Gap of an XYZ ferromagnet at its factorizing field on the centred square lattice

Spins ½ sit on the centred square lattice (each corner site has 4 axial bonds and 4 diagonal bonds; each centre site has 4 diagonal bonds). H sums a term h over the bonds: P + (2/3)Q, where P projects on |↑↑⟩ − 2|↓↓⟩ and Q on the singlet. Bound the least nonzero level Δ in the limit of large tori.

All bounds are rounded outwards (lower ones down, upper ones up). The percentage width comes from the printed bounds.

In Pauli matrices, h = 5/12 − (11/30)XX′ + (1/30)YY′ + (1/12)ZZ′ − (3/20)(Z + Z′). The two uniform products of |↑⟩ ± (√2/2)|↓⟩ have zero energy, and overlap by 1/3 per site.

Upper bounds. Call one ground state's spin 0 and the orthogonal spin 1. Then h gives 01 the energy 11/15 and 11 the energy 1/5, with amplitude 1/15 for 01 ↔ 10 and −√2/5 for 01 ↔ 11. Waves of a few flips become orthogonal to both ground states on large tori. One flip spread evenly over all sites costs 6 × 4/5 = 24/5. The normalized uniform waves of one flip on corner sites, one flip on centre sites, two on axial bonds and two on diagonal bonds have the matrix [[92/15,4/15,−4/5,−2√2/5], [4/15,44/15,0,−2√2/5], [−4/5,0,157/15,2√2/15], [−2√2/5,−2√2/5,2√2/15,23/3]], whose lowest level gives Δ ≤ 2.854. The best one-flip Bloch wave found gives Δ ≤ 2.912. Bloch waves of all configurations within 1, 2 moves of one flip (8, 50 per cell, 0.03 s) give 2.854, 2.851, and 98.6% of the best one's weight is on single flips. Allowing up to 4 moves gains nothing in the first 4 digits.

Lower bounds come from H² ≥ γH. In H², products of disjoint bonds are ≥ 0, and adjacent ones obey {h,h′} ≥ −c(h + h′), with c set by the worse parity sector of three spins:
on ↓↑↑, ↑↓↑, ↑↑↓, ↓↓↓: h + h′ = [[8,−5,0,−6], [−5,10,−5,0], [0,−5,8,−6], [−6,0,−6,24]]/15, {h,h′} = [[30,−40,61,−102], [−40,50,−40,60], [61,−40,30,−102], [−102,60,−102,288]]/225, c = 31/120
Also (2/3)h ≤ h² ≤ h. So the weakest bonds, the axial ones, are left with γ = 2/3 − 14 × 31/120 ≈ −3.0, which proves nothing.

Knabe's argument squares the star of bonds at each site, which counts each adjacent pair once and each h² twice. The star of 8 at corner sites has gap ≥ 0.709 and the star of 4 at centre sites has gap ≥ 0.64 (a root of 225x⁴ − 1740x³ + 4513x² − 4522x + 1464). Then the weakest bonds, the diagonal ones, are left with γ = 0.709 + 0.64 − 1, and Δ ≥ 0.349.
The triangles of bonds have gap 6/5. Square each instead, correct the count of h², and pay c for the adjacent pairs left over. Then the weakest bonds, the axial ones, are left with γ = 2 × 6/5 − 1 − 10 × 31/120 ≈ −1.2, which proves nothing.

A semidefinite program instead splits H² − γH, sharing out its nearby products and each P and Q among clusters so that every cluster's operator is ≥ 0:
clusters added | shapes so far | unknown weights | Δ ≥ | seconds
three connected sites | 7 | 18 | fails (≈ −0.26) | 0.03
a site with its neighbours and all their mutual bonds | 9 | 54 | 2.812 | 5
loops of 3 and 4 sites | 10 | 58 | 2.812 | 5
all connected sets of 4 | 31 | 245 | 2.812 | 7
all connected sets of 5 | 123 | 1630 | 2.833 | 17
two loops with a common bond, up to 7 sites | 124 | 1644 | 2.834 | 16
Without the products of disjoint bonds, the last row would give 1.43.

So 2.834 ≤ Δ ≤ 2.851, a width of 0.60% of the upper bound.